Ising model on the NbO net, with J₁, J₂, Y and h

The infinite NbO net consists of the integer points (x, y, z) with one or two odd coordinates, with metric R² = x² + y² + z². Each site has a spin σ = ±1, and H = Σ J σᵢσⱼ + Σ Y σᵢσⱼσₖσₗ − Σ h σᵢ, counting each pair once, with couplings labelled by symmetry class. Y acts on every image of the tetrahedron (1,0,0), (0,1,0), (1,1,0), (1,0,1) (8 per site).

class | R² | example | pairs per site
1 | 1 | (1,0,0) to (1,1,0) | 2
2 | 2 | (1,0,0) to (0,1,0) | 4

Bound the ground-state energy per site, E₀, for (J₁, J₂, Y, h) = (2, 1, −1, 1), (−12, 9, −2, 8) and (−10, −3, 4, 2).

With spatial averages M = ⟨σ⟩, C = ⟨σᵢσⱼ⟩ and U = ⟨σᵢσⱼσₖσₗ⟩, the energy per site is E = 2J₁C₁ + 4J₂C₂ + 8YU − hM. An inequality that holds in every state of a small cluster can be averaged over all the cluster's symmetry images. That makes it a linear constraint on these moments in any configuration, periodic or not. Below, a, b, c, … are the values on a cluster's sites, in order, and brackets give the classes of their pairs. Each step adds a constraint that the last optimum violates, and minimizes E again. The steps were picked from a wider search, with the final certificate known.

For (2, 1, −1, 1), E = −M + 4C₁ + 4C₂ − 8U. Term by term, E ≥ −17 at the moments (M, C₁, C₂, U) = (1, −1, −1, 1).
On the pair a (1,0,0), b (1,1,0) [in class 1], L₁ = ⟨(1−a)(1−b)⟩ = 1 − 2M + C₁ ≥ 0. It was −2 at the last optimum; now linear programming gives E ≥ −16 at (0, −1, −1, 1).
On the right triangle a (1,0,0), b (0,1,0), c (1,1,0) [ac, bc in class 1; ab in 2], ⟨(a+b+c)²⟩ = 3 + 4C₁ + 2C₂ ≥ 1, as the sum is odd, so L₂ = 1 + 2C₁ + C₂ ≥ 0. It was −2; now E ≥ −25/2 at (1/2, 0, −1, 1).
On (1,0,0), (0,1,0) [in class 2], L₃ = ⟨(1−a)(1−b)⟩ = 1 − 2M + C₂ ≥ 0. It was −1; now E ≥ −12 at (0, 0, −1, 1).
On (1,0,0), (0,1,0), (0,0,1) [all pairs in class 2], (a+b+c)² ≥ 1 gives L₄ = 1 + 3C₂ ≥ 0. It was −2; now E ≥ −11 at (1/3, −1/3, −1/3, 1).
On the tetrahedron a (1,0,0), b (0,1,0), c (1,1,0), d (1,0,1), add these lines, whose means follow the arrows:
  −2(a + b + c + d) → −8M
  2ac + ad + bc → 4C₁
  ab + cd → 2C₂
  −2abcd → −2U
Over 2⁴ states the least sum is −4, so L₅ = 2 − 4M + 2C₁ + C₂ − U ≥ 0. It was −4/3; now E ≥ −32/3 at (0, −1/3, −1/3, 1).
On a (1,0,0), b (0,1,0), c (1,1,0), d (0,0,1), e (1,0,1), add:
  bd → C₂
  −(abce + acde) → −2U
Over 2⁵ states the least sum is −1, so L₆ = 1 + C₂ − 2U ≥ 0. It was −4/3; now E ≥ −8 at (0, −1, 1, 1).
The certificate is E + 8 = (7/4)L₂ + (1/4)L₅ + 2L₆ + (15/4)(1 − U), in which no term is negative. From above, a search of periodic cells suggests σ = −1 only where x + y + z ≡ 0 mod 2 (6-site cell). Per cell 12 of 12 and 0 of 24 pairs are antiparallel, which matches the optimum, so E₀ = −8.
Relative to the ordering energy (a uniformly random configuration’s energy minus this one’s), 8, the gap went 113%, 100%, 56%, 50%, 38%, 33%, 0, and dropping one constraint reopens it to 33% (L₆). Dropping just L₂ or L₅ costs nothing. For general couplings the multipliers are (4J₁ − h)/4 on L₂, h/4 on L₅, 4J₂ − J₁ on L₆ and (8J₁ − 32J₂ − 32Y − h)/4 on (1 − U). Varying h alone, the proof holds for 0 ≤ h ≤ 8. Above 8 the structure is beaten by σ = +1 everywhere, with moments (1, 1, 1, 1).

For (−12, 9, −2, 8), E = −8M − 24C₁ + 36C₂ − 16U. With L₁ to L₆, E ≥ −44 at (1/3, 1, −1/3, 1/3).
On the sites of L₂, (a+b−c)² ≥ 1 gives L₇ = 1 − 2C₁ + C₂ ≥ 0. It was −4/3; now E ≥ −28 at (1/3, 1/3, −1/3, 1/3).
The certificate is E + 28 = 4L₃ + 4L₄ + 8L₆ + 12L₇. Take σ = −1 only at (0,0,1), (0,1,1), with periods (2,0,0), (0,2,0), (0,0,2) (6-site cell). Per cell 4 of 12 and 16 of 24 pairs are antiparallel, which matches the optimum, so E₀ = −28.
Relative to the ordering energy, 28, the gap went 57%, 0, and dropping one constraint reopens it to 4.8% (L₃), 29% (L₄), 38% (L₆) or 57% (L₇). As U = 1/3 + (1/6)L₄ − (1/2)L₆, any configuration within ε of E₀ has 1/3 − (1/16)ε ≤ U ≤ 1/3 + (1/24)ε.

For (−10, −3, 4, 2), E = −2M − 20C₁ − 12C₂ + 32U. With L₁ to L₇, E ≥ −66 at (1, 1, 1, −1).
On the sites of L₅, add:
  −(ad + bc) → −2C₁
  abcd → U
Over 2⁴ states the least sum is −1, so L₈ = 1 − 2C₁ + U ≥ 0. It was −2; now E ≥ −45 at (1/2, 0, 1, −1).
On the sites of L₅, add:
  −(ab + cd) → −2C₂
  abcd → U
Over 2⁴ states the least sum is −1, so L₉ = 1 − 2C₂ + U ≥ 0. It was −2; now E ≥ −33 at (1/2, 0, 0, −1).
On the sites of L₆, add:
  bd → C₂
  abce + acde → 2U
Over 2⁵ states the least sum is −1, so L₁₀ = 1 + C₂ + 2U ≥ 0. It was −1; now E ≥ −134/5 at (3/5, 1/5, 1/5, −3/5).
On the octahedron a (1,0,0), b (0,1,0), c (1,1,0), d (0,0,1), e (1,0,1), f (0,1,1), add:
  abce + abcf + acde + adef + bcdf + bdef → 6U
Over 2⁶ states the least sum is −2, so L₁₁ = 1 + 3U ≥ 0. It was −4/5; now E ≥ −68/3 at (2/3, 1/3, 1/3, −1/3).
The certificate is E + 68/3 = L₁ + (21/2)L₈ + 6L₉ + (31/6)L₁₁. Take σ = −1 only at (0,1,0), with periods (2,0,0), (0,2,0), (0,0,2) (6-site cell). Per cell 4 of 12 and 8 of 24 pairs are antiparallel, which matches the optimum, so E₀ = −68/3.
Relative to the ordering energy, 68/3, the gap went 191%, 99%, 46%, 18%, 0, and dropping one constraint reopens it to 29% (L₈), 35% (L₉) or 18% (L₁₁). Dropping just L₁ costs nothing. The simpler choice of σ = +1 everywhere has moments (1, 1, 1, 1), so the certificate's nonzero term is L₁₁ = 4, and it lies (31/6)·4 = 62/3 above the lower bound.

The searches whose results were kept took 2 s.